Where Temple's bound loses for ¹Σ⁺, ³Σ⁺ and ³Π in FO¹⁵⁺ at R = 0.25 bohr

Two electrons move in the continuum around fixed nuclei: F and O are a distance R apart, where R = 0.25. In atomic units Ĥ = h₁ + h₂ + 1/r₁₂, with h = −∇²/2 − 9/r_F − 8/r_O. Energies omit the nuclear repulsion, 72/0.25 = 288. The point group is C∞v, of whose rotations about the z axis only multiples of 45° are used to sort the states. In each of the sectors ¹Σ⁺ (totally symmetric), ³Σ⁺ and ³Π (transforming like x), the levels are E₀ ≤ E₁ ≤ …, with each multiplet counted once. How is a trial function's residual spread over kinetic energy, and what does weighting it gain?

Bounds are rounded outwards (lower ones and ρ down, upper ones up), and gaps and percentages come from the printed numbers. Gaps, w and w·m are rounded up, and shares of ‖r‖² down.

Certified lower bounds on the levels of h include −77.873 (1σ), −48.631 (2σ), −30.593 (1π), −25.687 (3σ), −18.459 (4σ), −16.408 (2π) and −14.393 (3π). Their sums bound the levels of Ĥ, as the repulsion is positive. Bazley's projection, 1/r₁₂ ≥ (Q r₁₂ Q)⁻¹ with Q spanned by the pairs of 37 orbitals, restores part of it:

sector | some low configurations without repulsion | Bazley's E₀ ≥ | Bazley's E₁ ≥
¹Σ⁺ | (1σ)² −155.746, 1σ 2σ −126.504, 1σ 3σ −103.560 | −150.718 | −121.376
³Σ⁺ | 1σ 2σ −126.504, 1σ 3σ −103.560, 1σ 4σ −96.332 | −123.271 | −101.426
³Π | 1σ 1π −108.466, 1σ 2π −94.281, 1σ 3π −92.266 | −105.736 | −92.492

For a normalized ψ of K symmetrized correlated Gaussians, λ = ⟨Ĥ⟩ is an upper bound and r = (Ĥ − λ)ψ is the residual. If λ < ρ ≤ E₁, then (Ĥ − E₀)(Ĥ − ρ) ≥ 0, which gives Temple's E₀ ≥ λ − ‖r‖²/(ρ − λ). Even with half its kinetic energy, h is certified to stay above −118. So with T the electrons' kinetic energy and any s > 0, Ĥ + c ≥ (T + s)/2 for c = 236 + s/2. Dividing the product by Ĥ + c discounts the residual's short wavelengths, and gives the weighted bound E₀ ≥ λ − μ(ρ + c)/(ρ − λ) for a certified μ ≥ 2⟨r|(T + s)⁻¹|r⟩. Both norms are rounded up far enough to cover the rounding of λ.

Both norms come from m(t) = ⟨r|exp(−tT)|r⟩, in which kinetic energies above about 1/t are damped: ‖r‖² = m(0), and μ must be at least 2∫exp(−st)m(t)dt over t > 0. That integrand is convex, so trapezoids overestimate it, and any μ ≥ Σ w·m will do. The weight w is exp(−st) times the lengths of the intervals beside t, with 2/s for the unbounded one. Each sector's first table has m for several bases, and that sum for the largest, all rounded up. Its second compares some smaller bases' gaps with their error, estimated by the height δ of their λ above the best one.

¹Σ⁺ has ρ = −121.38, s = 50 and c = 261:

t | m, K = 16 | m, K = 64 | m, K = 256 | w | w·m
0 | 894 | 148 | 32.2 | 5.00×10⁻⁸ | 1.61×10⁻⁶
5×10⁻⁸ | not computed | not computed | 2.05 | 2.00×10⁻⁷ | 4.10×10⁻⁷
2×10⁻⁷ | not computed | not computed | 0.634 | 9.50×10⁻⁷ | 6.03×10⁻⁷
1×10⁻⁶ | not computed | 21.2 | 0.183 | 4.80×10⁻⁶ | 8.79×10⁻⁷
5×10⁻⁶ | not computed | 8.75 | 0.0656 | 1.90×10⁻⁵ | 1.25×10⁻⁶
2×10⁻⁵ | 178 | 2.98 | 0.0284 | 9.50×10⁻⁵ | 2.70×10⁻⁶
0.0001 | 79.3 | 0.905 | 0.00952 | 0.000478 | 4.56×10⁻⁶
0.0005 | 23.5 | 0.256 | 0.00227 | 0.00186 | 4.23×10⁻⁶
0.002 | 5.34 | 0.0561 | 0.000397 | 0.00860 | 3.42×10⁻⁶
0.01 | 0.677 | 0.00399 | 2.85×10⁻⁵ | 0.0292 | 8.33×10⁻⁷

The sum is at most 2.05×10⁻⁵. With μ = 2.05×10⁻⁵ and λ = −150.3048885 the gap is 2.05×10⁻⁵·139.62/28.9248885 ≤ 0.0000990, against Temple's 32.2/28.9248885 ≤ 1.12. So E₀ ∈ [−150.3049875, −150.3048885].

K | λ | δ | ‖r‖² | μ | Temple gap/δ | weighted gap/δ
1 | −138.454 | 11.9 | 4070 | 18.7 | 20 | 13
2 | −144.685 | 5.62 | 4100 | 10.7 | 31 | 11
4 | −148.584 | 1.72 | 3000 | 3.29 | 64 | 9.8
8 | −149.865 | 0.440 | 2190 | 1.02 | 175 | 11
16 | −150.232 | 0.0729 | 894 | 0.183 | 425 | 12

³Σ⁺ has ρ = −101.43, s = 50 and c = 261:

t | m, K = 16 | m, K = 64 | m, K = 256 | w | w·m
0 | 1470 | 206 | 37.6 | 5.00×10⁻⁸ | 1.88×10⁻⁶
5×10⁻⁸ | not computed | not computed | 3.30 | 2.00×10⁻⁷ | 6.60×10⁻⁷
2×10⁻⁷ | not computed | not computed | 0.828 | 9.50×10⁻⁷ | 7.87×10⁻⁷
1×10⁻⁶ | not computed | 36.6 | 0.219 | 4.80×10⁻⁶ | 1.06×10⁻⁶
5×10⁻⁶ | not computed | 11.2 | 0.0758 | 1.90×10⁻⁵ | 1.45×10⁻⁶
2×10⁻⁵ | 501 | 3.93 | 0.0352 | 9.50×10⁻⁵ | 3.35×10⁻⁶
0.0001 | 154 | 1.27 | 0.0164 | 0.000478 | 7.84×10⁻⁶
0.0005 | 36.4 | 0.396 | 0.00588 | 0.00186 | 1.10×10⁻⁵
0.002 | 8.45 | 0.103 | 0.00133 | 0.00860 | 1.15×10⁻⁵
0.01 | 1.14 | 0.0121 | 0.000121 | 0.0292 | 3.54×10⁻⁶

The sum is at most 4.31×10⁻⁵. With μ = 4.31×10⁻⁵ and λ = −123.183239 the gap is 4.31×10⁻⁵·159.57/21.753239 ≤ 0.000317, against Temple's 37.6/21.753239 ≤ 1.73. So E₀ ∈ [−123.183556, −123.183239].

K | λ | δ | ‖r‖² | μ | Temple gap/δ | weighted gap/δ
4 | −120.734 | 2.45 | 3110 | 3.87 | 66 | 13
8 | −122.458 | 0.725 | 2420 | 1.46 | 159 | 15
16 | −123.048 | 0.135 | 1470 | 0.326 | 504 | 18
32 | −123.167 | 0.0162 | 560 | 0.0366 | 1590 | 17
64 | −123.1818 | 0.00144 | 206 | 0.00355 | 6577 | 18

³Π has ρ = −92.5, s = 50 and c = 261 (its Gaussians also reach ³Φ, which Bazley's bound puts above −85.839):

t | m, K = 16 | m, K = 64 | m, K = 256 | w | w·m
0 | 636 | 123 | 35.2 | 2.00×10⁻⁷ | 7.04×10⁻⁶
2×10⁻⁷ | not computed | not computed | 2.81 | 1.00×10⁻⁶ | 2.81×10⁻⁶
1×10⁻⁶ | not computed | 22.6 | 0.739 | 4.80×10⁻⁶ | 3.55×10⁻⁶
5×10⁻⁶ | not computed | 6.19 | 0.294 | 1.90×10⁻⁵ | 5.59×10⁻⁶
2×10⁻⁵ | 165 | 2.67 | 0.130 | 9.50×10⁻⁵ | 1.24×10⁻⁵
0.0001 | 39.1 | 1.06 | 0.0489 | 0.000478 | 2.34×10⁻⁵
0.0005 | 12.3 | 0.328 | 0.0164 | 0.00186 | 3.06×10⁻⁵
0.002 | 4.52 | 0.0903 | 0.00512 | 0.00860 | 4.41×10⁻⁵
0.01 | 0.591 | 0.0111 | 0.000668 | 0.0292 | 1.96×10⁻⁵

The sum is at most 0.000150. With μ = 0.000150 and λ = −105.65540 the gap is 0.000150·168.5/13.15540 ≤ 0.00193, against Temple's 35.2/13.15540 ≤ 2.68. So E₀ ∈ [−105.65733, −105.65540].

K | λ | δ | ‖r‖² | μ | Temple gap/δ | weighted gap/δ
1 | −97.797 | 7.86 | 1910 | 11.1 | 46 | 45
2 | −101.443 | 4.21 | 2040 | 6.18 | 54 | 28
4 | −104.282 | 1.37 | 1750 | 2.48 | 108 | 26
8 | −105.328 | 0.327 | 1030 | 0.625 | 246 | 25
16 | −105.595 | 0.0604 | 636 | 0.127 | 804 | 27

At most 2.72 m(t) of ‖r‖² can lie at kinetic energies T < 1/t, so the rest lies higher. That share is shown for the largest basis, using a lower bound on its ‖r‖². The table also gives the factors by which the error and the two norms fall as K grows, and the enclosure's width relative to the ionization energy (the ion's ground energy, from a separate trial function, less this level's upper bound: −77.861 + 150.304 = 72.443 for ¹Σ⁺, −77.861 + 123.183 = 45.322 for ³Σ⁺, −77.861 + 105.655 = 27.794 for ³Π).

sector | share of ‖r‖² | K | δ falls by | μ by | ‖r‖² by | width | seconds for the largest basis
¹Σ⁺ | 1 − 2.72·2.05/32.0 ≥ 82% at T > 20000000 | 4 → 16 | 24 | 18 | 3.4 | 0.00014% | 43
³Σ⁺ | 1 − 2.72·3.30/37.5 ≥ 76% at T > 20000000 | 16 → 64 | 94 | 92 | 7.1 | 0.00070% | 43
³Π | 1 − 2.72·2.81/35.0 ≥ 78% at T > 5000000 | 4 → 16 | 23 | 20 | 2.8 | 0.0069% | 61